The one-dimensional soft-Coulomb model of H₄⁺

Three electrons on a continuous line repel by w(r) = 1/√(r² + 2.25), in atomic units. Fixed nuclei of charges 1, 1, 1 and 1 at x = −3.75, −1.25, 1.75 and 3.75 attract each with v(x) = −1/√((x + 3.75)² + 2.25) − 1/√((x + 1.25)² + 2.25) − 1/√((x − 1.75)² + 2.25) − 1/√((x − 3.75)² + 2.25). E is the lowest doublet, and E′ the lowest quartet. Nuclear repulsion is not included.

Bounds, including those on v, orbital energies and Onsager's cost, are rounded outwards (lower ones down, upper ones up). Gaps and the percentage recovered come from the printed numbers.

Cutting the line at ±14 with Neumann conditions can only lower E, and v ≥ −0.299 outside. With one, two or three electrons out there, their repulsion dropped and the rest bounded as below, the energy is at least −2.497 − 0.299 = −2.796, −1.429 − 2 × 0.299 = −2.027 or −3 × 0.299 = −0.897. So a lower bound for |x| < 14 holds on the whole line, up to −2.796.

At the nuclei, v(−3.75) = −2/3 − 1/√8.5 − 1/√32.5 − 1/√58.5 = −1.316, v(−1.25) = −1/√8.5 − 2/3 − 1/√11.25 − 1/√27.25 = −1.499, v(1.75) = −1/√32.5 − 1/√11.25 − 2/3 − 1/√6.25 = −1.540 and v(3.75) = −1/√58.5 − 1/√27.25 − 1/√6.25 − 2/3 = −1.389. Inside the cuts, orbitals 1 to 5 have energies of at least −1.429, −1.279, −1.066, −0.865, −0.664. Dropping w gives E ≥ −2 × 1.429 − 1.279 = −4.137.

Onsager: w is positive definite, so the three electrons with countercharges 0.6, 0.8, 0.8 and 0.6 at −3.75, −1.25, 1.75 and 3.75 have energy ≥ 0, self-terms included. In place of their repulsion, v becomes −0.4/√((x + 3.75)² + 2.25) − 0.2/√((x + 1.25)² + 2.25) − 0.2/√((x − 1.75)² + 2.25) − 0.4/√((x − 3.75)² + 2.25), at a cost of ½(3 + 0.6² + 0.8² + 0.8² + 0.6²)w(0) + 0.48w(2) + 0.48w(2.5) + 0.64w(3) + 0.48w(5) + 0.48w(5.5) + 0.36w(7.5) ≤ 2.438. The new levels inside the cuts give E ≥ −2 × 0.386 − 0.316 − 2.438 = −3.526, recovering 64% of w's effect (about 0.956).

A preliminary trial state gives E ≤ −3.18. Bazley's inequality w ≥ P[P(w + c)⁻¹P]⁻¹P − c holds for any projection P and shift c > 0. If P keeps the orbital products with energy under the cutoff −3.18 + 3c, all others stay at or above −3.18, and a finite matrix gives the bound. Projected singly, the pairs in the orbitals (1,1,2), even or odd under exchange, would trade means for harmonic means:
pair | number | ⟨w⟩ | 1/⟨1/(w + 0.05)⟩ − 0.05
(1,1) even | 1 | 0.437 | 0.380
(1,2) odd | 1.5 | 0.365 − 0.099 ≈ 0.266 | 0.240
(1,2) even | 0.5 | 0.365 + 0.099 ≈ 0.464 | 0.410
First order is about −4.137 + 0.437 + 1.5 × 0.266 + 0.5 × 0.464 ≈ −3.069. The cutoff −3.03 keeps 35 doublets and gives −3.184. The best trial state's main configurations in the first eight orbitals have these uncertified weights.
orbitals | energy | in that matrix's lowest state | in the best trial state
(1,1,2) | −2 × 1.429 − 1.279 = −4.137 | 0.7575 | 0.7459
(1,2,3) | −1.429 − 1.279 − 1.066 = −3.774 | 0.1359 | 0.1383
(1,1,4) | −2 × 1.429 − 0.865 = −3.723 | 0.0615 | 0.0641
(1,1,3) | −2 × 1.429 − 1.066 = −3.924 | 0.0261 | 0.0260
(1,3,4) | −1.429 − 1.066 − 0.865 = −3.360 | 0.0063 | 0.0071
(2,3,3) | −1.279 − 2 × 1.066 = −3.411 | 0.0040 | 0.0048
(1,2,5) | −1.429 − 1.279 − 0.664 = −3.372 | 0.0034 | 0.0041
all others | – | 0.0053 | 0.0097

Rayleigh–Ritz with walls at ±14 gives upper bounds, and gaps are relative to w's effect, 0.956.
c | cutoff | Neumann states | lower | upper | gap | time
0.05 | −3.03 | 35 | −3.1835 | −3.1765 | 0.73% | 30 ms
0.2 | −2.58 | 98 | −3.1814 | −3.1802 | 0.13% | 40 ms
0.5 | −1.68 | 382 | −3.18078 | −3.18056 | 0.023% | 90 ms
1 | −0.18 | 1393 | −3.180652 | −3.180621 | 0.0032% | 0.96 s
So −3.180652 ≤ E ≤ −3.180621. The trial state has ⟨Σw⟩ ≈ 0.853 and largest natural occupations 1.915, 0.999, 0.077, 0.007, with 0.66, 0.77, 0.89 and 0.68 electrons nearest to x = −3.75, −1.25, 1.75 and 3.75.

The same method encloses the other state.
state | bound without w (inside the cuts) | main orbitals and weight | lower | upper | minus E
lowest quartet | −3.774 | (1,2,3), 88% | −3.019646 | −3.019635 | [0.160975, 0.161017]

Moving the four nuclei gives:
spacings | nuclear repulsion | that plus E | E′ − E
1.5, 2, 1 | 2.1977 | [−1.53151, −1.53129] | [0.36871, 0.36905]
2, 2.5, 1.5 | 1.8210 | [−1.61355, −1.61341] | [0.24688, 0.24710]
2.5, 3, 2 | 1.5388605 | [−1.641792, −1.641760] | [0.160975, 0.161017]
3, 3.5, 2.5 | 1.3249 | [−1.63919, −1.63905] | [0.10271, 0.10294]
4, 4.5, 3.5 | 1.0289 | [−1.59383, −1.59368] | [0.03911, 0.03931]
So along this path the total has a local minimum between (2, 2.5, 1.5) and (3, 3.5, 2.5).